Borromean windows of AABC and its parts, in Gaussian wells

Particles move in the three-dimensional continuum at zero total momentum, with H = Σkᵢpᵢ² + gΣxᵢⱼ v(rᵢⱼ), p = −i∇ and v(r) = −exp(−r²). Here k = ħ²/2m is 1/5 for A, 1 for B and 1/10 for C, and x is 0.27 for AA, 1 for AB, 0.17 for AC and 0.73 for BC. Like particles are bosons. For AAB, AAC, ABC and AABC, numbered as written, bound the critical g above which H has negative spectrum. Which can be bound while none of their parts is?

Bounds are rounded outwards (lower ones down, upper ones up), which can only narrow a proved window. The table's ratios come from the printed bounds, and are also rounded outwards.

Counting nodes at zero energy shows that p² + gv first binds at g₀ ∈ [2.684, 2.6841]. So a pair binds at g₀(kᵢ + kⱼ)/x, which is in [3.976, 3.977] for AA, [3.220, 3.221] for AB, [4.736, 4.737] for AC and [4.044, 4.045] for BC.
If the kinetic energy T is at least Σaᵢⱼpᵢⱼ², with each pᵢⱼ conjugate to rᵢⱼ, then H ≥ 0 for g ≤ g₀ min(a/x). The naive shares (kᵢ + kⱼ)/(number of bodies − 1) drop each pair's overall motion, and Hall and Post's (kᵢ + kⱼ)(mᵢ + mⱼ)/Σm do not. Better still, take a simplex with squared edges Dᵢⱼ, put (Dⱼₗ − Dᵢₗ)/2Dᵢⱼ of each spectator's pₗ into pᵢⱼ, match T whenever pᵢ = −pⱼ and the rest vanish, and tune D until a is nearly proportional to x. Shares and their equations are exact rationals, used unrounded, and decimals of a/x are rounded down. In the other direction, a trial state has negative energy above g = ⟨T⟩/⟨−Σxv⟩.

AAB. For AA and AB, the naive a/x = (20/27, 3/5) gives 1.610, and Hall and Post's (1.346, 0.6545) gives 1.756. Edges D₁₂ = 17 and D₁₃ = 25 give p₁₂ = (p₁ − p₂)/2 and p₁₃ = (p₁ − p₃)/2 + (4/25)p₂. Matching needs
a₁₂ + 0.2312 a₁₃ = 0.4
(1/4) a₁₂ + 1.4356 a₁₃ = 1.2
so T ≈ 0.2154 p₁₂² + 0.7984 (p₁₃² + p₂₃²). Now a/x ≥ (0.7978, 0.7983), and nothing binds up to 2.141. A Gaussian with ⟨r²⟩ ≈ (2.26, 3.17) has ⟨T⟩ ≤ 1.348 and ⟨Σxv⟩ ≤ −0.4319, so its energy is negative from g = 3.122.

AAC. For AA and AC, the naive a/x = (20/27, 15/17) gives 1.988, and Hall and Post's (20/27, 45/34) gives 1.988. Edges D₁₂ = 17 and D₁₃ = 16 give p₁₂ = (p₁ − p₂)/2 and p₁₃ = (p₁ − p₃)/2 − (1/32)p₂. Matching needs
a₁₂ + 0.5645 a₁₃ ≈ 0.4
(1/4) a₁₂ + 1.2197 a₁₃ ≈ 0.3
so T ≈ 0.2953 p₁₂² + 0.1854 (p₁₃² + p₂₃²). Now a/x ≥ (1.093, 1.090), and nothing binds up to 2.925. A Gaussian with ⟨r²⟩ ≈ (3.09, 2.93) has ⟨T⟩ ≤ 0.4995 and ⟨Σxv⟩ ≤ −0.1173, so its energy is negative from g = 4.259.

ABC. For AB, AC and BC, the naive a/x = (3/5, 15/17, 0.7534) gives 1.610, and Hall and Post's (9/20, 1.654, 1.035) gives only 1.207. Edges D₁₂ = 39, D₁₃ = 25 and D₂₃ = 40 give p₁₂ = (p₁ − p₂)/2 + (5/26)p₃, p₁₃ = (p₁ − p₃)/2 + (1/50)p₂ and p₂₃ = (p₂ − p₃)/2 − (7/40)p₁. Matching needs
a₁₂ + 0.2304 a₁₃ + 0.4556 a₂₃ ≈ 1.2
0.0947 a₁₂ + a₁₃ + 0.1056 a₂₃ ≈ 0.3
0.4793 a₁₂ + 0.2704 a₁₃ + a₂₃ ≈ 1.1
so T ≈ 0.8735 p₁₂² + 0.1496 p₁₃² + 0.6409 p₂₃². Now a/x ≥ (0.8735, 0.8800, 0.8779), and nothing binds up to 2.344. A Gaussian with ⟨r²⟩ ≈ (3.12, 2.12, 3.23) has ⟨T⟩ ≤ 1.237 and ⟨Σxv⟩ ≤ −0.3609, so its energy is negative from g = 3.428.

AABC. For AA, AB, AC and BC, the naive a/x = (0.4938, 2/5, 10/17, 0.5022) gives 1.073, and Hall and Post's (0.7054, 12/35, 1.260, 0.7893) gives only 0.920. Edges D₁₂ = 54, D₁₃ = 76, D₁₄ = 50 and D₃₄ = 75 give p₁₂ = (p₁ − p₂)/2, p₁₃ = (p₁ − p₃)/2 + (11/76)p₂ + (25/152)p₄, p₁₄ = (p₁ − p₄)/2 − (1/25)p₂ − (1/100)p₃ and p₃₄ = (p₃ − p₄)/2 − (13/75)(p₁ + p₂). Matching needs
a₁₂ + 0.2524 a₁₃ + 0.5832 a₁₄ ≈ 0.4
(1/4) a₁₂ + 1.4157 a₁₃ + 0.261 a₁₄ + 0.4534 a₃₄ ≈ 1.2
(1/4) a₁₂ + 0.1130 a₁₃ + 1.2116 a₁₄ + 0.1067 a₃₄ ≈ 0.3
0.8831 a₁₃ + 0.4802 a₁₄ + a₃₄ ≈ 1.1
so T ≈ 0.1737 p₁₂² + 0.6432 (p₁₃² + p₂₃²) + 0.1096 (p₁₄² + p₂₄²) + 0.4794 p₃₄². Now a/x ≥ (0.6434, 0.6432, 0.6444, 0.6566), and nothing binds up to 1.726. A Gaussian with ⟨r²⟩ ≈ (2.42, 3.26, 2.27, 3.26) has ⟨T⟩ ≤ 1.600 and ⟨Σxv⟩ ≤ −0.6327, so its energy is negative from g = 2.529.

Sums of correlated Gaussians (their number and time in brackets) give upper bounds. The last column is the critical g relative to the g at which one of the cluster's pairs first binds, so it is at most 1.
cluster | critical g ≥ | ≤, small basis | ≤, large basis | ratio
AAB | 2.141 | 2.566 (8, 0.1 s) | 2.556 (32, 1.1 s) | [0.664, 0.794]
AAC | 2.925 | 3.504 (8, 0.1 s) | 3.485 (32, 1.0 s) | [0.735, 0.877]
ABC | 2.344 | 2.818 (8, 0.1 s) | 2.797 (32, 0.5 s) | [0.727, 0.869]
AABC | 1.726 | 2.194 (10, 0.2 s) | 2.184 (48, 3.5 s) | [0.535, 0.679]
AAB is bound with no bound part for 2.556 < g ≤ 3.220. AAC is bound with no bound part for 3.485 < g ≤ 3.976. ABC is bound with no bound part for 2.797 < g ≤ 3.220. AABC has negative spectrum before any pair does, but AAB is only excluded up to 2.141, so which of them binds first is undecided.